Local-energy lower bounds in the S sector of charges −2, −1, +3 with masses 1, 3, 2

Particles 1, 2 and 3 have charges −2, −1, +3 and masses 1, 3, 2, and move in continuous space. With ħ = 1,
H = p₁²/2 + p₂²/6 + p₃²/4 − 6/r₁ − 3/r₂ + 2/r₁₂,
where r₁ and r₂ are measured from particle 3 and p₃ = −p₁ − p₂.
The S sector has L = 0 and even parity. Its continuum starts at E∞ = −12, the 1s energy of the pair (1, 3), whose reduced mass is 2/3. Bound the bottom E₁ of its spectrum from below without knowing any higher level, with gaps relative to the binding energy B = E∞ − E₁.

Bounds and the final range are rounded outwards (lower ends down, upper ends up). Gaps come from the printed numbers.

Barta's inequality. Take φ = exp(−S), which needn't be normalizable. Writing ψ = φf gives ⟨H⟩ = ∫ |φ|² Σᵢ|∇ᵢf|²/(2mᵢ) + ⟨Hφ/φ⟩, so E₁ is at least the infimum of the local energy Hφ/φ = V + Σᵢ(ΔᵢS − |∇ᵢS|²)/(2mᵢ). The poles of the potential V cancel if S's slope in each distance is exactly that pair's reduced mass times its attraction, here (2/3) × 6, 1.2 × 3 and −0.75 × 2. That gives S₀ = 4r₁ + 3.6r₂ − 1.5r₁₂ and, with θᵢ the angle at particle i,
Hφ/φ = −18.9 + 6 cos θ₁ + 1.8 cos θ₂ − 7.2 cos θ₃.
This is least on a straight line, since a stationary triangle would need all three cosines' coefficients to share a strict sign. With particle 1, 2 or 3 in the middle it is −30.3, −21.9 or −3.9, so E₁ ≥ −30.3. Dropping the repulsion and p₃² gives −31.5, which is worse. From above, 126 Hylleraas terms give E₁ ≤ −13.386, which sets the scale B ≈ 1.386.

Cubic corrections. Take S = S₀ + P/(ℓ² + r₁² + r₂²) with ℓ = 0.4, where the cubic P leaves those slopes unchanged wherever two particles meet. Hφ/φ is concave in P, so the best P solves a convex problem. Its terms were dropped one at a time, always the one least missed on a sample of triangles. The table admits them in the reverse order, and gives the best bound so far:
term added | E₁ ≥ | gap/B
r₁₂² | −30.3 | 12
r₂(r₁² − r₁₂²) | −25 | 8.4
r₁³ | −22.22 | 6.4
[r₁r₂(r₁ + r₂ − r₁₂) + r₁₂(r₁² + r₂²)/2] | −22.06 | 6.3
r₁(r₂² − r₁₂²) | −21.52 | 5.9
r₁₂³ | −20.71 | 5.3
r₂³ | −19.15 | 4.2
r₁² | −18.68 | 3.8
r₂² | −18.29 | 3.5
r₁₂(r₁² − r₂²) | −18.29 | 3.5
With all the terms, ℓ = 0.2 gives −19.09, ℓ = 0.9 gives −18.46 and ℓ = 2 gives −21.47.

Certificates. Clearing denominators turns Hφ/φ − E into a polynomial of degree 11, and its Bernstein coefficients are checked to be nonnegative on boxes of size and shape that cover all triangles, however large. With P's coefficients rounded, which can cost a little,
P = 0.41r₁₂² − 1.2r₂(r₁² − r₁₂²) proves E₁ ≥ −25.1;
P = 0.46r₁₂² − 1.4r₁³ − 0.72r₁(r₂² − r₁₂²) − 0.63r₂(r₁² − r₁₂²) + 0.6[r₁r₂(r₁ + r₂ − r₁₂) + r₁₂(r₁² + r₂²)/2] proves E₁ ≥ −21.74;
P = 0.459r₁² + 0.387r₂² + 0.351r₁₂² − 2.2r₁³ − 1.34r₂³ − 0.873r₁₂³ − 1.73r₁(r₂² − r₁₂²) − 1.68r₂(r₁² − r₁₂²) + 1.94[r₁r₂(r₁ + r₂ − r₁₂) + r₁₂(r₁² + r₂²)/2] proves E₁ ≥ −18.3. On a few triangles, the local energy of S₀ compares as follows with that for the last P, whose three parts use the unrounded slopes:
r₁, r₂, r₁₂ | Hφ/φ for S₀ | S's three slopes | V | terms linear in S | quadratic term | Hφ/φ
0.1, 0.2, 0.1 | −30.3 | 4.12, 3.64, −0.759 | −55.0 | 68.1 | −28.4 | −15.3
0.1, 0.2, 0.3 | −3.9 | 4.38, 4.03, −0.119 | −68.3 | 83.7 | −11.7 | 3.7
0.1, 0.5, 0.6 | −3.9 | 4.24, 2.84, 0.522 | −62.7 | 69.5 | −13.7 | −6.9
0.2, 0.1, 0.1 | −21.9 | 3.73, 3.79, −0.755 | −40.0000 | 49.4643 | −22.0157 | −12.5514
0.2, 1, 1 | −17.3 | 4.00, 1.97, 0.797 | −31.0 | 31.5 | −15.3 | −14.8
0.3, 0.4, 0.5 | −13.9 | 3.35, 3.00, 0.688 | −23.5 | 20.0 | −14.4 | −17.9
0.4, 0.5, 0.1 | −30.3 | 3.25, 3.04, −0.868 | −1.0 | 7.0 | −19.2 | −13.2
0.5, 0.2, 0.4 | −18.6 | 2.18, 3.73, 0.522 | −22.0 | 22.4 | −13.0 | −12.6

What holds the cubic bound down at ℓ = 0.4. The dual optimum (uncertified) is a distribution over the triangles where Hφ/φ is least. Each row merges nearby triangles and shows the heaviest:
weight | r₁, r₂, r₁₂
49% | 0.328, 0.421, 0.606
19% | infinitely large, as 1.00 : 1.00 : ≈ 0 (flat)
15% | 0.175, 0.175, ≈ 0 (flat)
7% | infinitely large, as ≈ 0 : 1.00 : 1.00 (flat)
6% | 0.342, ≈ 0, 0.342 (flat)
4% | ≈ 0, 0.500, 0.500 (flat)
< 1% | all others

Higher degrees. Take S = S₀ + P/(ℓ² + r₁² + r₂²)ⁿ, with P of degree 2n + 1 and ℓ from a coarse scan:
n | coefficients | ℓ | E₁ ≥ | gap/B | seconds
1 | 10 | 0.4 | −18.29 | 3.5 | 1
2 | 40 | 0.6 | −13.996 | 0.44 | 6
3 | 98 | 0.4 | −13.491 | 0.076 | 30
So −13.491 ≤ E₁ ≤ −13.386. The binding energy lies between 1.386 and 1.491.